Heat-bath dynamics of the Blume–Emery–Griffiths chain

Each site of an infinite chain has a spin +, 0 or −. A configuration's weight has a factor 3 for each bond ++ or −−, 1/4 for each bond +− or −+, 1/2 for each spin 0 and 2 for each spin +. At rate 1 each site is redrawn given all the others. Bound the generator's gap Δ in equilibrium.

All bounds are rounded outwards (lower ones down, upper ones up). The percentage width comes from the printed bounds.

Minus the generator is H = Σhᵢ, with projectors hᵢ = 1 − (conditional average over site i). In each context, with a dot for that site, the odds of +:0:− are
288:8:1 in +·+
24:2:1 in +·0 0·+
6:2:3 in +·− −·+
4:1:2 in 0·0
1:1:6 in 0·− −·0
1:4:72 in −·−

Path coupling gives Δ ≥ κ if a one-site difference between two copies always heals faster, by κ, than it spreads. The difference heals at rate 1, and spreads at the total variation by which it shifts a neighbour's law. When the site beyond is +, 0, −, that is:
difference | either side | worst total
+/0 | 8/99, 20/63, 21/44 | 21/22
+/− | 14/33, 55/72, 51/77 | 55/36
0/− | 34/99, 13/28, 57/308 | 13/14
So κ = 1 − 55/36 = −19/36, which fails.

On 2 free sites (in parentheses) between fixed ones, the slowest blocks of H are
0(++,+0,+−,0+,00,0−,−+,−0,−−)0: [[336,−112,−56,−112,0,0,−56,0,0], [−1344,2048,−56,0,−216,0,0,−432,0], [−1344,−112,2779,0,0,−189,0,0,−1134], [−1344,0,0,2048,−216,−432,−56,0,0], [0,−864,0,−864,2592,−432,0,−432,0], [0,0,−189,−864,−216,2403,0,0,−1134], [−1344,0,0,−112,0,0,2779,−189,−1134], [0,−864,0,0,−216,0,−189,2403,−1134], [0,0,−189,0,0,−189,−189,−189,756]]/1512, characteristic polynomial x(x − 2)⁴(1512x² − 1842x + 385)(1512x² − 4206x + 2749), eigenvalues 0, 0.268, 0.950, 1.05, 1.73, …
0(++,+0,+−,0+,00,0−,−+,−0,−−)− (and 1 more with this spectrum): eigenvalues 0, 0.323, 0.956, 1.04, 1.68, …

The transfer matrix on +, 0, − is [[24,2,1], [8,2,4], [2,2,12]]/4. From 16x³ − 152x² + 334x − 55 = 0 its top eigenvalue is 6.246, with left vector (1, 0.09630, 0.1067) and right (1, 0.3852, 0.2134). Unrounded, these give P(++) = 0.906, P(+0) = 0.0291, P(+−) = 0.00806, P(0+) = 0.0291, P(00) = 0.00280, P(0−) = 0.00310, P(−+) = 0.00806, P(−0) = 0.00310, P(−−) = 0.0103, which add up to 1 before rounding.

Upper bounds. A test function Σₓe^(ikx)uₓ gives Δ ≤ f/S, its Dirichlet form over its variance, per site. Below, [w] is 1 where the string w occurs and 0 elsewhere. For u = [−] at k = 0, f sums probability × rate × |change|² over one direction of each move that contributes: +(−→+)+ 0.00302 × 32/33 × 1; +(−→+)0 0.00116 × 8/9 × 1; +(−→+)− 0.00387 × 6/11 × 1; +(−→0)+ 0.00302 × 8/297 × 1; +(−→0)0 0.00116 × 2/27 × 1; +(−→0)− 0.00387 × 2/11 × 1; 0(−→+)+ 0.00116 × 8/9 × 1; 0(−→+)0 0.000449 × 4/7 × 1; 0(−→+)− 0.00149 × 1/8 × 1; 0(−→0)+ 0.00116 × 2/27 × 1; 0(−→0)0 0.000449 × 1/7 × 1; 0(−→0)− 0.00149 × 1/8 × 1; −(−→+)+ 0.00387 × 6/11 × 1; −(−→+)0 0.00149 × 1/8 × 1; −(−→+)− 0.00496 × 1/77 × 1; −(−→0)+ 0.00387 × 2/11 × 1; −(−→0)0 0.00149 × 1/8 × 1; −(−→0)− 0.00496 × 4/77 × 1. S is the Fourier sum of the covariances at all distances, and both come from unrounded values. The best few distinct bounds from each length of string, with k the best multiple of π/2 or π/3 for each u:
u | mean | covariance at distance 0, 1, … | k | S | f | Δ ≤
spin | 0.922 | 0.115, 0.0504, 0.0246 | 0 | 0.3127 | 0.07263 | 0.233
[+] | 0.944 | 0.0533, 0.0161, 0.00766 | 0 | 0.1157 | 0.04052 | 0.351
[−] | 0.0215 | 0.0210, 0.00986, 0.00484 | 0 | 0.0598 | 0.0123 | 0.206
[+] − [0] | 0.909 | 0.153, 0.0256, 0.0112 | 0 | 0.2481 | 0.1347 | 0.543
[++] | 0.906 | 0.0849, 0.0492, 0.0149 | 0 | 0.241 | 0.119 | 0.494
[−−] | 0.0103 | 0.0102, 0.00485, 0.00227 | 0 | 0.0289 | 0.00766 | 0.266
[+++] | 0.871 | 0.113, 0.0783, 0.0454 | 0 | 0.4131 | 0.2399 | 0.581
[−−−] | 0.00496 | 0.00493, 0.00236, 0.00112 | 0 | 0.01394 | 0.004460 | 0.320
Optimizing u on 2, 3, 4, 5 sites (6, 18, 54, 162 parameters, 0.2 s) gives Δ ≤ 0.184, 0.169, 0.162, 0.158 at k = 0.

Lower bounds. Let εₘ be the least nonzero level of m consecutive terms with the worst fixed boundary. Terms more than 1 apart commute, so their products are ≥ 0, and ‖h‖ ≤ 1. Squaring the block and adding its translates, as Knabe did, then gives Δ ≥ (mεₘ − 1)/(m − 1), which no length below makes positive. More flexibly, a semidefinite program makes Σᵢⱼhᵢhⱼ/(m − |i − j|) − γΣhᵢ/m + Y⊗1 − 1⊗Y ≥ 0 on the block, where Y acts on the excited states of m − 1 terms, within each class of strings that they connect. Over all translates Y cancels and only distant products are missing, so H² ≥ γH and Δ ≥ γ.
m | largest matrix | εₘ ≥ | that boundary | unknowns in Y | γ | seconds
2 | 9 | 0.2679 | 0…0 | 27 | fails (≈ −0.078) | 0.03
3 | 27 | 0.1626 | 0…0 | 324 | none | 0.1
4 | 81 | 0.1180 | 0…− | 3159 | 0.0315 | 11
5 | 243 | 0.0861 | −…− | – | not run | 0.3

What mattered at m = 4. Each version of that inequality is limited by a worst block state (uncertified), whose products at distance 0, 1, … add up to about the best γ, in units of its energy. With Y = 0 it has 15, 35, 35, 15% of its energy on successive terms (averaged over degenerate states), whereas Y forces equal shares.
version | % of its energy in the leading contexts | products by distance | γ
Y = 0 | +·−: 23, −·+: 23, 0·−: 13, −·0: 13, the rest: 28 | 1.000, −1.189, 0.023, 0.002 | none
no products beyond distance 1 | +·−: 23, −·+: 23, −·−: 20, 0·−: 11, the rest: 23 | 1.000, −1.055 | none
full | +·−: 27, −·+: 27, −·−: 16, 0·−: 9, the rest: 21 | 1.0000, −1.0179, 0.0351, 0.0144 | 0.0315

So 0.0315 ≤ Δ ≤ 0.158, a width of 80% of the upper bound.